He₂³⁺ along a magnetic field of 4.7e9 T

Nuclei of charges 2 and 2 are fixed on the z axis at −0.03 and 0.03, at distances r₁ and r₂ from the electron. In atomic units the nonrelativistic electron has H = ½(p + A)² − 10000 − 2/r₁ − 2/r₂, with A = 10000(−y, x, 0), so B = 20000, and the lowest Landau level is at 0. In the 3D continuum, enclose E, the second level with L_z = −1.

Bounds, including those on constants and percentages, are rounded outwards (lower ones down, upper ones up), as are the least and greatest depths. Gaps and percentages come from the printed numbers.

The Landau level n costs 20000n. Let Vₙ(z) be the attraction's element between levels 0 and n. A unit charge at the origin has V₀ = 100·[(1 − 2ζ²)g + 2ζ]/2, with ζ = 100·|z| and g = √π exp(ζ²) erfc ζ. That peaks at ½√(10000π) ≤ 88.7, where (Vₙ/V₀)² = 1/8, 3/64 and 25/1024 for n = 1, 2, 3, and falls as 1/|z| − 0.0001/|z|³. On n ≥ 1, a computed matrix norm gives 1/r ≤ 0.73n√B, so the attraction uses at most 4·0.73/√20000 ≤ 0.021 of those levels' cost. Completing the square on them puts E between the second levels of the 1D wells V₀ (of all the nuclei) and
  W = V₀ + Y/0.979,  Y = Σ Vₙχₙ over all n ≥ 1.
Freezing z gives χₙ = Vₙ/(20000n), and Schur's test allows the smoothed χₙ = (20000n + ½p_z²)⁻¹Vₙ. The table's Y is summed from unrounded Vₙ.
z | axial attraction | V₀ | V₁ | V₂ | frozen Y | smoothed Y
0 | 133 | 121 | 7.04 | 0.93 | 0.0025 | 0.0032
0.03 | ∞ | 210 | 63.2 | 38 | 0.27 | 0.20
0.0325 | 832 | 201 | 55.9 | 32 | 0.20 | 0.16
0.035 | 431 | 185 | 43.9 | 22 | 0.11 | 0.10
0.04 | 229 | 152 | 24.9 | 9.3 | 0.034 | 0.038
0.05 | 125 | 108 | 8.69 | 1.8 | 0.0039 | 0.0050
0.08 | 58.2 | 56.6 | 1.06 | 0.060 | 5.7e-5 | 6.3e-5
0.23 | 17.7 | 17.7 | 0.0255 | 1.0e-4 | 3.2e-8 | 3.3e-8

The nodes of u″ = −q²u, q² = 2(depth + ε), count the levels below ε. Take ε = −13.17 with the frozen W's greatest depth in each step, and ε = −5.19 with V₀'s least. Start from u(0) = 0, by symmetry, and carry q and u′/u unrounded.
z | greatest | q | final u′/u | least | q | final u′/u
0 to 0.04 | 211 | 19.9 | 19.5 | 121 | 15.2 | 21.8
0.04 to 0.05 | 153 | 16.7 | 13.9 | 107 | 14.3 | 16.2
0.05 to 0.07 | 108 | 13.8 | 7.80 | 67 | 11.1 | 10.3
0.07 to 0.1 | 67.2 | 10.4 | 3.58 | 43.2 | 8.72 | 6.06
0.1 to 0.13 | 43.4 | 7.78 | 1.57 | 32.2 | 7.35 | 3.72
0.13 to 0.17 | 32.4 | 6.20 | −0.00474 | 24.1 | 6.15 | 1.89
0.17 to 0.22 | 24.2 | 4.70 | −1.13 | 18.4 | 5.14 | 0.491
0.22 to 0.29 | 18.6 | 3.30 | −2.07 | 13.9 | 4.17 | −0.738
0.29 to 0.38 | 14 | 1.29 | −2.73 | 10.5 | 3.26 | −1.85
0.38 to 0.5 | 10.6 | 2.27i | −3.13 | 8.01 | 2.37 | −3.30
Beyond 0.5 the depths 8.05 and 0 add a node if u′/u < −3.20 and −3.22. With 0 and 1 nodes in z > 0, −13.17 ≤ E ≤ −5.19.

With fine steps, and χ₁ to χ_N smoothed and used in the trial f(z)(|0⟩ + Σχₙ|n⟩):
N | lower | upper | gap/binding | seconds
0 | −9.0005 | −8.9982 | 0.026% | 0.5
1 | −9.0004 | −8.9988 | 0.018% | 0.6
3 | −9.0004 | −8.9989 | 0.017% | 0.5
10 | −9.0004 | −8.9989 | 0.017% | 0.6
Relative gaps use the electron's binding energy at the best upper bound, 8.9989, or about 245 eV. The adiabatic approximation, which keeps V₀ alone, has its level between −8.9996 and −8.9982. So the fine steps account for a gap of at most 0.016%, and that approximation misses at most 0.025% of the binding.

The adiabatic state has ⟨V₀⟩ ≈ 19.3 and √⟨z²⟩ ≈ 0.392 (uncertified), and rms distance from the axis √(4/20000) ≈ 0.0141.

At spacing R the nuclei repel with 4/R:
R | E from | to | total from | to
0.015 | −7.888 | −7.885 | 258.778 | 258.782
0.03 | −8.086 | −8.084 | 125.247 | 125.250
0.045 | −8.445 | −8.442 | 80.443 | 80.447
0.06 | −9.001 | −8.998 | 57.665 | 57.669
0.09 | −10.900 | −10.897 | 33.544 | 33.548
0.12 | −14.024 | −14.021 | 19.309 | 19.313
0.24 | −29.151 | −29.147 | −12.485 | −12.480
These points don't bracket a minimum. A lone He⁺ with L_z = −1 has its lowest level between −36.167 and −36.163, below every total here.